Matching powers in a factorization for a well with exponential walls

(a) A particle on the line has H = −d²/dx² + V with V = (9/4)e^(−4x) − (3/2)e^(−2x) − (9/2)e^(−x) − 3e^x + (9/4)e^(2x) (ħ²/2m = 1). E₀ is its lowest energy. Choose the factorization so as to cancel as much of V as possible. Does it give E₀ exactly?
(b) As in (a), with V = 4e^(−4x) − 2e^(−2x) − 6e^(−x) − 3e^x + (9/4)e^(2x).
(c) As in (a), with V = 9e^(−4x) − 3e^(−2x) − 9e^(−x) − 3e^x + (9/4)e^(2x).

Bounds are rounded outwards (lower ones down, upper ones up). Percentages come from the rounded numbers as printed.

(a) Put y = e^(−x) > 0, so that y′ = −y and V = 9y⁴/4 − 3y²/2 − 9y/2 − 3/y + 9/(4y²).

For real W(x), integrating ‖ψ′ + Wψ‖² by parts gives H = A†A + U, with A = d/dx + W and U = V + W′ − W². As A†A ≥ 0, E₀ ≥ inf U, and a number lies under U if the difference can be written with no negative term. Take W = ay² + by + k + s/y, and cancel the coefficients in U of
  y⁴: 9/4 − a² = 0, take a = −3/2
  y³: −2ab = 3b = 0, so b = 0
  y²: −2ak − b² − 2a − 3/2 = 3k + 3/2 = 0, so k = −1/2
  y: −2as − 2bk − b − 9/2 = 3s − 9/2 = 0, so s = 3/2

With W = −3y²/2 − 1/2 + 3/(2y),
  W′ = 3y² + 3/(2y) and W² = 9y⁴/4 + 3y²/2 − 9y/2 + 1/4 − 3/(2y) + 9/(4y²)
  U = −1/4
is constant. A annihilates χ = exp(−∫W), and W runs from −∞ to ∞, so χ decays at both ends. So E₀ = −1/4 exactly.

For comparison: take ψ = φ = y^(9/2) e^(−5y), so that ψ′/φ = 5y − 9/2. Averaging over the normalized φ², ⟨yⁿ⁺¹⟩/⟨yⁿ⟩ = (n + 9)/10, so ⟨1/y²⟩ = 25/14, ⟨1/y⟩ = 5/4, ⟨y⟩ = 9/10, ⟨y²⟩ = 9/10 and ⟨y⁴⟩ = 297/250. Then
  kinetic = ⟨25y² − 45y + 81/4⟩ = 45/2 − 81/2 + 81/4 = 9/4
  potential = ⟨9y⁴/4 − 3y²/2 − 9y/2 − 3/y + 9/(4y²)⟩ = 2673/1000 − 27/20 − 81/20 − 15/4 + 225/56 = −8607/3500
and E₀ ≤ 9/4 − 8607/3500 = −183/875 < −0.209. That is too high by 0.96% of the zero-point energy (4.25).

(b) Put y = e^(−x) > 0, so that y′ = −y and V = 4y⁴ − 2y² − 6y − 3/y + 9/(4y²).

Take W = ay² + by + k + s/y, and cancel the coefficients in U of
  y⁴: 4 − a² = 0, take a = −2
  y³: −2ab = 4b = 0, so b = 0
  y²: −2ak − b² − 2a − 2 = 4k + 2 = 0, so k = −1/2
  y: −2as − 2bk − b − 6 = 4s − 6 = 0, so s = 3/2

With W = −2y² − 1/2 + 3/(2y),
  W′ = 4y² + 3/(2y) and W² = 4y⁴ + 2y² − 6y + 1/4 − 3/(2y) + 9/(4y²)
  U = −1/4
is constant. A annihilates χ = exp(−∫W), and W runs from −∞ to ∞, so χ decays at both ends. So E₀ = −1/4 exactly.

For comparison: take ψ = φ = y⁵ e^(−6y), so that ψ′/φ = 6y − 5. Averaging over the normalized φ², ⟨yⁿ⁺¹⟩/⟨yⁿ⟩ = (n + 10)/12, so ⟨1/y²⟩ = 2, ⟨1/y⟩ = 4/3, ⟨y⟩ = 5/6, ⟨y²⟩ = 55/72 and ⟨y⁴⟩ = 715/864. Then
  kinetic = ⟨36y² − 60y + 25⟩ = 55/2 − 50 + 25 = 5/2
  potential = ⟨4y⁴ − 2y² − 6y − 3/y + 9/(4y²)⟩ = 715/216 − 55/36 − 5 − 4 + 9/2 = −587/216
and E₀ ≤ 5/2 − 587/216 = −47/216 < −0.2175. That is too high by 0.69% of the zero-point energy (4.70).

(c) Put y = e^(−x) > 0, so that y′ = −y and V = 9y⁴ − 3y² − 9y − 3/y + 9/(4y²).

Take W = ay² + by + k + s/y, and cancel the coefficients in U of
  y⁴: 9 − a² = 0, take a = −3
  y³: −2ab = 6b = 0, so b = 0
  y²: −2ak − b² − 2a − 3 = 6k + 3 = 0, so k = −1/2
  y: −2as − 2bk − b − 9 = 6s − 9 = 0, so s = 3/2

With W = −3y² − 1/2 + 3/(2y),
  W′ = 6y² + 3/(2y) and W² = 9y⁴ + 3y² − 9y + 1/4 − 3/(2y) + 9/(4y²)
  U = −1/4
is constant. A annihilates χ = exp(−∫W), and W runs from −∞ to ∞, so χ decays at both ends. So E₀ = −1/4 exactly.

For comparison: take ψ = φ = y^(11/2) e^(−15y/2), so that ψ′/φ = 15y/2 − 11/2. Averaging over the normalized φ², ⟨yⁿ⁺¹⟩/⟨yⁿ⟩ = (n + 11)/15, so ⟨1/y²⟩ = 5/2, ⟨1/y⟩ = 3/2, ⟨y⟩ = 11/15, ⟨y²⟩ = 44/75 and ⟨y⁴⟩ = 8008/16875. Then
  kinetic = ⟨225y²/4 − 165y/2 + 121/4⟩ = 33 − 121/2 + 121/4 = 11/4
  potential = ⟨9y⁴ − 3y² − 9y − 3/y + 9/(4y²)⟩ = 8008/1875 − 44/25 − 33/5 − 9/2 + 45/8 = −44461/15000
and E₀ ≤ 11/4 − 44461/15000 = −3211/15000 < −0.214. That is too high by 0.66% of the zero-point energy (5.42).